From D towards DQG, one inequality at a time: triplet AgCH₂⁺, (6e, 5o)

The model geometry, chosen for the triplet, is planar C2v, with these bond lengths in Å: Ag–C 2.09; each C–H 1.10. Angle: H1–C–H2 138°. H is the Coulomb Hamiltonian of 6 electrons in the 5 natural orbitals of a ³B₁ CASSCF/def2-SVP (core potential on Ag) solution, with 10 inner orbitals (5 a₁, 1 a₂, 2 b₁, 2 b₂) kept full. This finite model is defined by its integrals in double precision, and its lower bounds say nothing about the continuum.

Orbitals (C2v labels; main atomic weights):
1 (b₂): σ(C–H); C 2p 58%, H 1s 41%
2 (a₁): σ(C–H); C 2s 58%, H 1s 39%
3 (b₁): C 2p
4 (a₁): on C; C 2p 78%
5 (a₁): σ*(C–H); H 1s 48%, C 2s 30%, non-valence 12%

The determinant Φ with occupations |22110⟩ and unpaired spins up lies at −184.7373 hartree. E is H's lowest triplet eigenvalue, in millihartree (mEh) from there, and −E will be called the correlation energy. Starting from the D lower bound, how much does each short violated inequality of type Q or G buy?

Energy bounds are rounded outwards (lower ones down, upper ones up). The gaps and percentages that follow come from the printed numbers, and are rounded up where marked ≤.

⟨H⟩ is linear in the one- and two-electron density matrices (the moments), so its minimum under conditions that every state obeys is a lower bound, here certified in interval arithmetic. The minimizing moments are called the optimum. With annihilators a, occupations n = a†a and their total N, ⟨B†B⟩ ≥ 0 for any linear combination B of monomials aa (D), a†a† (Q) or a†a (G). With S_z = S = 1, the sum rules are ⟨X(N↑ − 4)⟩ = ⟨X(N↓ − 2)⟩ = ⟨XS₊⟩ = 0 for X = 1 or a†a.

Full CI (12 ³B₁ functions) gives a state Ψ with the leading weights |22110⟩ 0.987, |21111⟩ 0.0072, |02112⟩ 0.0029, |20112⟩ 0.0018, |21102⟩ 0.00048, |02121⟩ 0.00040 and occupations 1.994, 1.989, 1.000, 1.000, 0.018. Ψ proves E ≤ −17.2536 and is numerically exact, so a lower bound's gap to that is its own slack. D gives E ≥ −2191.2, a gap of 12600% of the correlation energy, and DQG gives E ≥ −17.2537 (≤ 0.00058%, in 0.05 s). Each step below finds a few monomials that expose a violation in the last optimum, imposes the condition on all their combinations (a small block of its matrix), and minimizes again. Progress is given as a share of the way from D to DQG. Moments are uncertified, and those of the D optimum include the occupations 2.981, 2.905, 0.008, 0.010, 0.095.

Step 1. The optimum violates G on orbitals 1, 2 [σ(C–H)]. For B = a†₁↑a₂↑, B†B = (1−n₁↑)n₂↑ = n₂↑ − n₁↑n₂↑ has the mean 0.003 in Ψ, but −3.846 in that optimum. Then E ≥ −1414.2, up by 777.0, and 36% of the way.

Step 2. The optimum violates G on orbitals 2 [σ(C–H)] and 4 [on C]. For B = a†₂↑a₄↑, B†B = (1−n₂↑)n₄↑ = n₄↑ − n₂↑n₄↑ has the mean 0.004 in Ψ, but −2.272 in that optimum. Then E ≥ −1299.8, up by 114.4, and 41% of the way.

Step 3. The optimum violates G on orbitals 2 [σ(C–H)] and 3 [C 2p]. For B = a†₂↑a₃↑, B†B = (1−n₂↑)n₃↑ = n₃↑ − n₂↑n₃↑ has the mean 0.004 in Ψ, but −2.270 in that optimum. Then E ≥ −939.5, up by 360.3, and 58% of the way.

Step 4. The optimum violates G on orbitals 1 [σ(C–H)] and 4 [on C]. For B = a†₁↑a₄↑, B†B = (1−n₁↑)n₄↑ = n₄↑ − n₁↑n₄↑ has the mean 0.003 in Ψ, but −1.270 in that optimum. Then E ≥ −861.0, up by 78.5, and 61% of the way.

Step 5. The optimum violates G on orbitals 1, 2 [σ(C–H)]. Take B₁ = a†₂↓a₁↓ and B₂ = a†₁↑a₂↑.
rounded mean of | Ψ | after step 4
B₁†B₁ = n₁↓(1−n₂↓) = n₁↓ − n₁↓n₂↓ | 0.008 | 0.008
B₂†B₂ = (1−n₁↑)n₂↑ = n₂↑ − n₁↑n₂↑ | 0.003 | 0.000
B₁†B₂ = a†₁↓a₂↓a†₁↑a₂↑ = a†₁↑a†₁↓a₂↓a₂↑ | 0.002 | −1.492
In the last column B₂ has a mean square of about zero, which by Cauchy–Schwarz leaves no room for such a cross term. For B = B₁ + B₂, ⟨B†B⟩ = 0.008 + 0.000 − 2×1.492 = −2.976, against 0.015 in Ψ. Then E ≥ −655.8, up by 205.2, and 71% of the way.

Step 6. The optimum violates G on orbitals 1, 2 [σ(C–H)] and 4 [on C]. Take B₁ = a†₄↑a₁↑ and B₂ = a†₂↑a₁↑.
rounded mean of | Ψ | after step 5
B₁†B₁ = n₁↑(1−n₄↑) = n₁↑ − n₁↑n₄↑ | 0.001 | −0.301
B₂†B₂ = n₁↑(1−n₂↑) = n₁↑ − n₁↑n₂↑ | 0.004 | −0.461
B₁†B₂ = −n₁↑a†₂↑a₄↑ | −0.001 | −1.170
The last column's −0.461 for B₂ is already impossible, and the cross term makes it worse. For B = B₁ + B₂, ⟨B†B⟩ = −0.301 − 0.461 − 2×1.170 = −3.102, against 0.003 in Ψ. Then E ≥ −610.6, up by 45.2, and 73% of the way.

Step 7. The optimum violates G on orbitals 1, 2 [σ(C–H)] and 4 [on C]. Take B₁ = a†₂↓a₁↓ and B₂ = a†₁↑a₄↑.
rounded mean of | Ψ | after step 6
B₁†B₁ = n₁↓(1−n₂↓) = n₁↓ − n₁↓n₂↓ | 0.008 | 0.008
B₂†B₂ = (1−n₁↑)n₄↑ = n₄↑ − n₁↑n₄↑ | 0.003 | 0.000
B₁†B₂ = a†₁↓a₂↓a†₁↑a₄↑ = −a†₁↑a†₁↓a₄↑a₂↓ | −0.001 | 0.857
In the last column B₂ has a mean square of about zero, which by Cauchy–Schwarz leaves no room for such a cross term. For B = B₁ − B₂, ⟨B†B⟩ = 0.008 + 0.000 − 2×0.857 = −1.706, against 0.013 in Ψ. Then E ≥ −600.9, up by 9.7, and 73% of the way.

Step 8. The optimum violates G on orbital 1 [σ(C–H)]. For B = a†₁↑a₁↓, B†B = (1−n₁↑)n₁↓ = n₁↓ − n₁↑n₁↓ has the rounded mean 0.000 in Ψ, but −0.708 in that optimum. Then E ≥ −513.0, up by 87.9, and 77% of the way.

Step 9. The optimum violates G on orbitals 2 [σ(C–H)], 3 [C 2p] and 4 [on C]. Take B₁ = a†₄↑a₃↑ and B₂ = a†₂↑a₃↑.
rounded mean of | Ψ | after step 8
B₁†B₁ = n₃↑(1−n₄↑) = n₃↑ − n₃↑n₄↑ | 0.001 | 0.028
B₂†B₂ = (1−n₂↑)n₃↑ = n₃↑ − n₂↑n₃↑ | 0.004 | 0.000
B₁†B₂ = −n₃↑a†₂↑a₄↑ | −0.001 | −0.892
In the last column B₂ has a mean square of about zero, which by Cauchy–Schwarz leaves no room for such a cross term. For B = B₁ + B₂, ⟨B†B⟩ = 0.028 + 0.000 − 2×0.892 = −1.756, against 0.003 in Ψ. Then E ≥ −485.5, up by 27.5, and 78% of the way.

Step 10. The optimum violates G on orbital 2 [σ(C–H)]. For B = a†₂↑a₂↓, B†B = (1−n₂↑)n₂↓ = n₂↓ − n₂↑n₂↓ has the mean 0.002 in Ψ, but −0.587 in that optimum. Then E ≥ −421.0, up by 64.5, and 81% of the way.

Some later steps, taken in the same way:
step | type | the block's lowest eigenvalue | E ≥ | of the way | gap over −E
15 | G | −0.47 | −275.9 | 88% | 1499%
20 | Q | −0.35 | −201.4 | 92% | 1067%
30 | G | −0.20 | −82.8 | 97% | 380%
40 | Q | −0.078 | −58.6 | 98% | 240%

At step 10, withdrawing the block of step 1, 2, 3, 4, 5, 6, 7, 8, 9 or 10 would cost under 0.1, 341.0, under 0.1, under 0.1, 118.4, 18.3, 6.8, 112.2, 31.0 or 64.5 mEh. After step 40, the whole matrices still have an eigenvalue of −0.14 in Q and −0.14 in G.